Closing an energy window from both sides: 4 electrons in 6 orbitals of ZnSi at 4.00 Å

ZnSi, with its nuclei 4.00 Å apart along z. We keep 4 electrons in 6 localized ROHF/def2-TZVP orbitals of the triplet, and freeze the other 40. Filled in the mean field: 1 = s(Zn). Half filled: 2 = px(Si), 3 = py(Si). Empty: 4 = px(Zn), 5 = py(Zn), 6 = pz(Si).

H = Σ h_pq E_pq + ½ Σ (pq|rs)(E_pq E_rs − δ_qr E_ps), where E_pq = a_p†a_q + b_p†b_q, and a and b annihilate up and down electrons. Our bounds are for this finite model, defined by these rounded integrals, with h_pq = h_qp, (pq|rs) = (qp|rs) = (rs|pq) and all others zero. All energies are in millihartree.
h11 = −878, h22 = −850, h33 = −850, h44 = −661, h55 = −661, h66 = −865, h16 = 16
(11|11) = 312, (11|22) = 131, (11|33) = 131, (11|44) = 280, (11|55) = 280, (11|66) = 143, (22|22) = 355, (22|33) = 315, (22|44) = 124, (22|55) = 123, (22|66) = 324, (33|33) = 355, (33|44) = 123, (33|55) = 124, (33|66) = 324, (44|44) = 278, (44|55) = 247, (44|66) = 132, (55|55) = 278, (55|66) = 132, (66|66) = 376
(14|14) = 60, (15|15) = 60, (16|16) = 6, (23|23) = 20, (24|24) = 1, (26|26) = 20, (35|35) = 1, (36|36) = 20, (45|45) = 16, (46|46) = 1, (56|56) = 1
(11|16) = 22, (11|24) = 6, (11|35) = 6, (22|16) = −20, (22|24) = −14, (22|35) = −11, (33|16) = −20, (33|24) = −11, (33|35) = −14, (44|16) = 19, (44|24) = 6, (44|35) = 5, (55|16) = 19, (55|24) = 5, (55|35) = 6, (66|16) = −24, (66|24) = −11, (66|35) = −11
(12|14) = 3, (12|26) = −2, (13|15) = 3, (13|36) = −2, (14|26) = −2, (14|46) = 8, (15|36) = −2, (15|56) = 8, (16|24) = 2, (16|35) = 2, (23|25) = −1, (23|34) = −1, (23|45) = 1, (24|35) = 1, (25|45) = 1, (26|46) = −1, (34|45) = 1, (36|56) = −1

We want a narrow window on the energy E of the lowest triplet. Is the lower bound or the trial state more at fault? The variational 2-RDM (two-electron reduced density matrix) lower bound, or bootstrap, is a semidefinite program. Its unknowns are the one- and two-body moments (expectation values), and it minimizes ⟨H⟩ under conditions that the true state meets. The moments that it finds, the minimizer, need not be those of any state. They can be taken real, and averaged over spin rotations and the changes of orbitals' signs that leave H unchanged. For an open shell, averaging over rotations makes the program smaller but the bound weaker. We start with the sum rules ⟨N⟩ = 4, ⟨E_pq N⟩ = 4⟨E_pq⟩ and ⟨S²⟩ = 2, and with ⟨O†O⟩ ≥ 0 for every O that removes two electrons (the P condition), adds two (Q) or moves one (G). At each step we try further conditions, going on to larger ones, up to a limit, if none gains much. We shortlist them by their results, and from that list keep the cheapest that gains at least three quarters as much as the best. We then try some larger trial states, and take the smallest that would gain more than that condition did. As if full CI were out of reach, we allow at most 89 coefficients.

For orbital 1, say, α1 = a1†a1, β1 = b1†b1, α1′ = 1 − α1, n1 = E11, m1 = 2 − n1, S1 is its spin, and z1 and s1 project on zero and single occupation. A configuration lists the number of electrons in each orbital. The upper bound comes from a cheap configuration-interaction (CI) trial state, here CI in the configurations 211000, 011200, 011020, 101101 and 110011, at −2343.049. Its main configurations, with their weights rounded down, are 211000 95.6%, 011200 2.1%, 011020 2.1%, 101101 0.04%, 110011 0.04%. We start from the minimizer's likeliest configuration, and add others, now and later, in order of their gains in perturbation theory. Numbers are computed in floating point unless they are called proved. Proved bounds are rounded outwards. Unproved energies and gains can be off by 1 in their last digit, as we round them so that they add up. Working uses the printed numbers, an expectation value given without working uses the unrounded moments, and a 0 may be a small number rounded.

Step 1. P, Q and G give −2344.317, which leaves a gap of 1.268. We show a few of the moments, rounded, in units of 10⁻⁴. We mostly pick ones that differ a lot from the trial state's, or that a test below depends on.
moment | meaning | trial state | minimizer
n6 | electrons in pz(Si) | 9 | 168
m1n4 | holes in s(Zn) times electrons in px(Zn) | 851 | 910
S1·S3 | spin correlation of s(Zn) and py(Si) | −1 | 78
S2·S4 | spin correlation of px(Si) and px(Zn) | 0 | −79
S3·S4 | spin correlation of py(Si) and px(Zn) | 1 | 52
E61 | an electron from s(Zn) to pz(Si) | 0 | −222
E61² | a pair from s(Zn) to pz(Si) | 0 | −795
Against the trial state, the minimizer changes the terms of H that move no electrons by +1.73. Among the others, it saves most on moving an electron from s(Zn) to pz(Si) (−0.94), then a pair from s(Zn) to pz(Si) (−0.48), then a pair from s(Zn) to px(Zn) (−0.32).

Erdahl's T1 condition is ⟨O†O + OO†⟩ ≥ 0 for any sum O of products of three annihilators. The three-body terms cancel. T2 is like T1, but for products of a creator followed by two annihilators. The negative eigenvalues of the whole T1 matrix, over spin orbitals, add up to −616 in those units, with most weight on products of the orbitals 145 (15%), 116 (12%), 124 (11%) and 135 (11%). Those of T2 add up to −6854, led by 1†12 (5%), 1†13 (5%), 4†24 (4%) and 5†35 (4%).

To find the numbered tests, we scan thousands of simple inequalities at the minimizer, and pick a few that it breaks, favouring short ones with a large estimated gain.

(1) This tests the amplitude for moving a pair from s(Zn) to py(Zn) with the T1 operators u = a1b1a4, v = a4a5b5 and w = a4a6b6, writing (u,v) for ⟨u†v + vu†⟩.
(u,u) = ⟨α1β1α4 + α1′β1′α4′⟩ = ⟨α4 + α1′β1′ − α1′α4 − β1′α4⟩ = 229 + 439 − 228 − 227 = 213
(v,v) = ⟨α4α5β5 + α4′α5′β5′⟩ = ⟨1 − α4 − α5 − β5 + α4α5 + α4β5 + α5β5⟩ = 10000 − 229 − 229 − 229 + 10 + 9 + 224 = 9556
(w,w) = ⟨α4α6β6 + α4′α6′β6′⟩ = ⟨1 − α4 − α6 − β6 + α4α6 + α4β6 + α6β6⟩ = 10000 − 229 − 84 − 84 + 38 + 32 + 17 = 9690
(u,v) = ⟨a5†b5†b1a1⟩ = −1450
(u,w) = ⟨a6†b6†b1a1⟩ = −398
(v,w) = ⟨a6†b6†b5a5⟩ = 60
For O = 20u + 3v + w, (O,O) = 400(213) + 9(9556) + 9690 + 120(−1450) + 40(−398) + 6(60) = −8666, which is impossible. The trial state gives 9805. Mixing in 8666/18471 ≈ 47% of the trial state would repair it, so alone it can close at most that much of the gap.

(2) X = β1′ + β3 + α4 − α1′ − β4 takes integer values, so X(X − 1) ≥ 0.
⟨½X(X − 1)⟩ = ⟨α1′ + β4 − α1′β1′ − α1′β3 + β1′β3 − α1′α4 + β1′α4 + α1′β4 − β1′β4 + β3α4 − β3β4 − α4β4⟩ = 445 + 229 − 439 − 208 + 156 − 228 + 227 + 227 − 228 + 98 − 133 − 224 = −78, which is impossible. The trial state gives 4.8.

Braces limit O to some orbitals. Three sets in braces give the orbitals for each of O's three factors. We can ask that a few orbitals have a positive reduced density matrix, with only the electron numbers and spins that the other orbitals can complete. Its higher moments are new unknowns, shared with any other condition on those orbitals.
A condition's cost is its number of Lagrange multipliers: one for an equation or inequality, and r(r + 1)/2 for each spin block with r rows, which makes 2034 for P, Q and G. Its least eigenvalue is that of its matrix at the current minimizer, in the moments' units, with a row for each distinct product of operators. Its gain is the rise in the bound when we add it and solve again. A density matrix has a row for each allowed state. Higher moments are chosen to make the least eigenvalue as large as possible, even where kept conditions share them.
To search for good orbitals for a type of condition, we estimate the gains of many choices, solve with up to three of the most promising, and list the best. Other candidates may just take the orbitals of a numbered test. In all we solve with 13 conditions, and list 8.
condition | cost | least eigenvalue | gain
(1) alone | 1 | – | 0.134
T1 on {1,2} | 3 | 83 | 0.000
density matrix of {3,5} | 14 | −12 | 0.009
T2 on {4}†{4}{2,3,6} | 27 | −64 | 0.012
T1 on {4}{1,5,6}{1,5,6} | 51 | −22 | 0.195
(2) for every choice of orbitals | 60 | – | 0.047
density matrix of {1,3,4} | 77 | −12 | 0.010
T1 on {5}{1,4}{1,2,4,6} | 93 | −8.9 | 0.032
We keep T1 on {4}{1,5,6}{1,5,6}, and the gap falls to 1.073.

We can also lower the upper bound. The trial state has 9 coefficients, one for each spin-adapted configuration, and we try some with more.
trial state | coefficients | fall in energy
the same CI with 111001, 021100 and 012010 added | 14 | 0.215
the same CI with 111001, 021100, 012010, 011002, 201100, 210010 and 200110 added | 18 | 0.260
CI with a fixed number of electrons in each group of orbitals (2 in {1,4}, 1 in {2,6}, 1 in {3,5}) | 20 | −8.441
CI with at most two singly occupied orbitals | 60 | −0.003
We move to the same CI with 111001, 021100 and 012010 added, at −2343.264, and the gap falls to 0.858.

Step 2.
moment | meaning | trial state | minimizer
n6 | electrons in pz(Si) | 11 | 148
z1 | s(Zn) empty | 430 | 440
S1·S3 | spin correlation of s(Zn) and py(Si) | 0 | 66
S3·S5 | spin correlation of py(Si) and py(Zn) | 0 | −104
E61 | an electron from s(Zn) to pz(Si) | 135 | −180

The negative eigenvalues of T1 add up to −525, led by 224 (14%), 124 (13%), 135 (13%) and 145 (10%). Those of T2 add up to −6150, led by 1†12 (6%), 1†13 (5%), 5†35 (5%) and 4†24 (3%).

(3) The spin of py(Zn) can't pair fully with s(Zn) and py(Si) at once. They have spin j ≤ 1, and its product with a spin ½ is at least −(j + 1)/2. So S5·(S1 + S3) ≥ −s5.
⟨s5 + S1·S5 + S3·S5⟩ = 22 + 0 + (−104) = −82, which is impossible. The trial state gives 4.1.

(4) W = 3 S1·S6 − S1·S3 vanishes unless s(Zn) has an unpaired electron. If only orbital 6 has one too, W ≥ −9/4, and if only 3 has, W ≥ −¼. If both have, W is ½ in the quartet and −½ ± ½√13 in the doublets. So, rounding down, W ≥ −(19/8) s1.
⟨(19/8) s1 + 3 S1·S6 − S1·S3⟩ = (19/8)(7) + 3(−16) − 66 ≈ −97, which is impossible. The trial state gives 11.

Doublet or quartet limits O to that spin.
We solve with 11 conditions, and list 8.
condition | cost | least eigenvalue | gain
(1) alone | 1 | – | 0.000
doublet T1 on {2,3}{2,3}{4,5} | 36 | −41 | 0.017
T2 on {2,4}†{4}{3,5} | 46 | −51 | 0.028
(3) for every choice of orbitals | 60 | – | 0.032
density matrix of {1,3,5} | 77 | −12 | 0.029
density matrix of {1,3,6} | 77 | −17 | 0.122
(4) for every choice of orbitals | 120 | – | 0.052
T1 on {1,6}{2,5}{3,4} | 172 | −65 | 0.013
The last addition has cut the gain of (1) from 0.134 to 0.000. We keep the density matrix of {1,3,6}, and the gap falls to 0.736.

trial state | coefficients | fall in energy
the same CI with 011002, 201100 and 210010 added | 17 | 0.044
the same CI with 011002, 201100, 210010 and 200110 added | 18 | 0.045
the same CI with 011002, 201100, 210010, 200110, 001102 and 010012 added | 20 | 0.047
CISD (up to two electrons moved from 211000) | 69 | 0.045
The condition gained more, so the trial state stays.

Step 3.
moment | meaning | trial state | minimizer
z1 | s(Zn) empty | 430 | 439
S1·S2 | spin correlation of s(Zn) and px(Si) | 0 | 144
S3·S5 | spin correlation of py(Si) and py(Zn) | 0 | −105
S5·S6 | spin correlation of py(Zn) and pz(Si) | 1 | 17
E61 | an electron from s(Zn) to pz(Si) | 135 | −114
Against the trial state, the minimizer changes the terms of H that move no electrons by +0.93. Among the others, it saves most on moving an electron from s(Zn) to pz(Si) (−0.50), then a pair from s(Zn) to pz(Si) (−0.31), then two electrons from s(Zn) and py(Si) to py(Zn) and pz(Si) (−0.28).

The negative eigenvalues of T1 add up to −676, led by 124 (28%), 125 (18%), 224 (9%) and 145 (7%). Those of T2 add up to −5983, led by 1†12 (9%), 5†35 (5%), 4†24 (4%) and 2†15 (4%).

(5) The spin of px(Si) can couple to s(Zn) only while that holds one electron, and S1·S2 is −¾ in a singlet and ¼ in a triplet. So S1·S2 ≤ ¼ s1.
⟨¼ s1 − S1·S2⟩ = ¼(11) − 144 ≈ −141, which is impossible. The trial state gives 3.

(6) Let T = S1 + S6, the spin of s(Zn) and pz(Si), and R = S − T. They must couple to spin 1, so T·S = ½(S² + T² − R²) is 0 if T² = 0, and otherwise has these ranges: T² = ¾, −½ to 1; T² = 2, −1 to 2. So 4 T² − 3 T·S ≥ 0.
⟨T²⟩ = ⟨¾ s1 + ¾ s6 + 2 S1·S6⟩ = ¾(11) + ¾(154) + 2(2) ≈ 128
⟨T·R⟩ = ⟨S1·S2 + S1·S3 + S1·S4 + S1·S5 + S2·S6 + S3·S6 + S4·S6 + S5·S6⟩ = 144 + (−7) + 0 + 0 + (−13) + 10 + 14 + 17 = 165
With T·S = T² + T·R, ⟨4 T² − 3 T·S⟩ = ⟨T² − 3 T·R⟩ = 128 − 3(165) = −367, which is impossible. The trial state gives 15.5.

We solve with 13 conditions, and list 7.
condition | cost | least eigenvalue | gain
(6) alone | 1 | – | 0.027
density matrix of {1,2} | 14 | −71 | 0.036
(5) for every choice of orbitals | 30 | – | 0.065
density matrix of {1,2,6} | 77 | −29 | 0.092
(4) for every choice of orbitals | 120 | – | 0.044
T1 on {1,2,3}{2,3,4}{2,3,5} | 461 | −61 | 0.033
T2 on {4,5}†{2,3,4}{2,3,5} | 484 | −130 | 0.116
We keep the density matrix of {1,2,6}, and the gap falls to 0.644.

trial state | coefficients | fall in energy
the same CI with 011002, 201100 and 210010 added | 17 | 0.044
the same CI with 011002, 201100, 210010 and 200110 added | 18 | 0.045
the same CI with 011002, 201100, 210010, 200110, 001102 and 010012 added | 20 | 0.047
CISD (up to two electrons moved from 211000) | 69 | 0.045
The condition gained more, so the trial state stays.

Step 4.
moment | meaning | trial state | minimizer
n6 | electrons in pz(Si) | 11 | 178
S2·S5 | spin correlation of px(Si) and py(Zn) | 1 | 63
S3·S5 | spin correlation of py(Si) and py(Zn) | 0 | −83
E61 | an electron from s(Zn) to pz(Si) | 135 | −77
E61E53 | electrons from s(Zn) to pz(Si) and from py(Si) to py(Zn) | −256 | −767

The negative eigenvalues of T1 add up to −209, led by 335 (19%), 224 (19%), 145 (13%) and 115 (12%). Those of T2 add up to −4252, led by 5†35 (6%), 5†25 (5%), 4†34 (5%) and 4†24 (4%).

(7) The spin of px(Si) can couple to py(Zn) only while that holds one electron. So S2·S5 ≤ ¼ s5.
⟨¼ s5 − S2·S5⟩ = ¼(21) − 63 ≈ −58, which is impossible. The trial state gives 0.

We solve with 9 conditions, and list 6.
condition | cost | least eigenvalue | gain
(7) alone | 1 | – | 0.004
(7) for every choice of orbitals | 30 | – | 0.028
T1 on {1,4,5,6} | 220 | −6.3 | 0.021
density matrix of {2,3,4,5} | 426 | −7.3 | 0.178
T2 on {4,5}†{2,3,4}{2,3,5} | 484 | −132 | 0.097
T1 on {1,2,3,4,5} | 875 | −28 | 0.034
We keep the density matrix of {2,3,4,5}, and the gap falls to 0.466.

trial state | coefficients | fall in energy
the same CI with 011002, 201100 and 210010 added | 17 | 0.044
the same CI with 011002, 201100, 210010 and 200110 added | 18 | 0.045
the same CI with 011002, 201100, 210010, 200110, 001102 and 010012 added | 20 | 0.047
CISD (up to two electrons moved from 211000) | 69 | 0.045
The condition gained more, so the trial state stays.

Step 5.
moment | meaning | trial state | minimizer
n6 | electrons in pz(Si) | 11 | 160
s3 | py(Si) singly occupied | 9995 | 9900
S4·S6 | spin correlation of px(Zn) and pz(Si) | 1 | 14
S5·S6 | spin correlation of py(Zn) and pz(Si) | 1 | 20
E61 | an electron from s(Zn) to pz(Si) | 135 | −61
Against the trial state, the minimizer changes the terms of H that move no electrons by +0.49. Among the others, it saves most on moving an electron from s(Zn) to pz(Si) (−0.37), then two electrons from s(Zn) and py(Si) to py(Zn) and pz(Si) (−0.25), then a pair from s(Zn) to pz(Si) (−0.24).

The negative eigenvalues of T1 add up to −37, led by 115 (54%), 114 (27%), 116 (16%) and 445 (1%). Those of T2 add up to −1119, led by 4†15 (6%), 5†15 (6%), 1†16 (6%) and 5†56 (5%).

(8) While pz(Si) holds one electron, the other orbitals have spin ½ or 3/2, to make 1 in all. Then S6·S = ½(S² + S6² − (S − S6)²) is 1 or −½. So S6·S ≤ s6.
⟨S6·S⟩ = ⟨¾ s6 + S1·S6 + S2·S6 + S3·S6 + S4·S6 + S5·S6⟩ = ¾(151) + 3 + 10 + 4 + 14 + 20 ≈ 164
⟨s6 − S6·S⟩ = 151 − 164 = −13, which is impossible. The trial state gives 8.2. So alone it can close at most 13/21.2 ≈ 61% of the gap.

We solve with 13 conditions, and list 7.
condition | cost | least eigenvalue | gain
(8) alone | 1 | – | 0.016
(8) for every choice of orbitals | 6 | – | 0.059
T2 on {2,4,5}†{1,6}{4,5} | 378 | −19 | 0.064
density matrix of {1,4,5,6} | 426 | −1.9 | 0.236
T2 on {4,5}†{2,3,4}{2,3,5} | 484 | 1.8 | 0.000
doublet T1 on {1,2,4,5,6} | 820 | −7.8 | 0.043
T1 on {1,2,4,5,6} | 875 | −7.8 | 0.043
We keep the density matrix of {1,4,5,6}, and the gap falls to 0.230.

trial state | coefficients | fall in energy
the same CI with 011002, 201100 and 210010 added | 17 | 0.044
the same CI with 011002, 201100, 210010 and 200110 added | 18 | 0.045
the same CI with 011002, 201100, 210010, 200110, 001102 and 010012 added | 20 | 0.047
CISD (up to two electrons moved from 211000) | 69 | 0.045
The condition gained more, so the trial state stays.

We stop here, as the gap is under 0.3.

T2′ extends T2 by letting each of its two squares add its own single annihilators, on any of the same orbitals, to O.
These five additions cost 1057. Leaving out each addition in turn would lose 0.000, 0.063, 0.063, 0.158 and 0.236. So T1 on {4}{1,5,6}{1,5,6} could now be dropped. For comparison, with the last trial state, P, Q and G would leave 0.729 with all of T1 at a cost of 2695, or 0.070 with all of T2′ at a cost of 30201.

For the member of the multiplet with Sz = S, which S₊ annihilates, instead of the average over rotations, P, Q and G alone would cost 5772 and leave an energy gap of 0.210.

For the conditions that we kept, the Lagrange multipliers write H as a constant plus terms with nonnegative expectation values (a sum-of-squares certificate, too long to print). Rounding them and the trial state, checking in exact arithmetic and rounding the result outwards proves −2343.494 ≤ E ≤ −2343.263.
Evaluating the certificate in the trial state shows where the remaining gap is, rounded so as to add up: 0.009 in P, 0.087 in G, 0.020 in the density matrix of {1,3,6}, 0.020 in the density matrix of {1,2,6}, 0.022 in the density matrix of {2,3,4,5} and 0.072 in the density matrix of {1,4,5,6}. The other conditions have under 0.001 each. Full CI, which is affordable here, gives −2343.311, so 0.047 of the gap is the trial state's own error.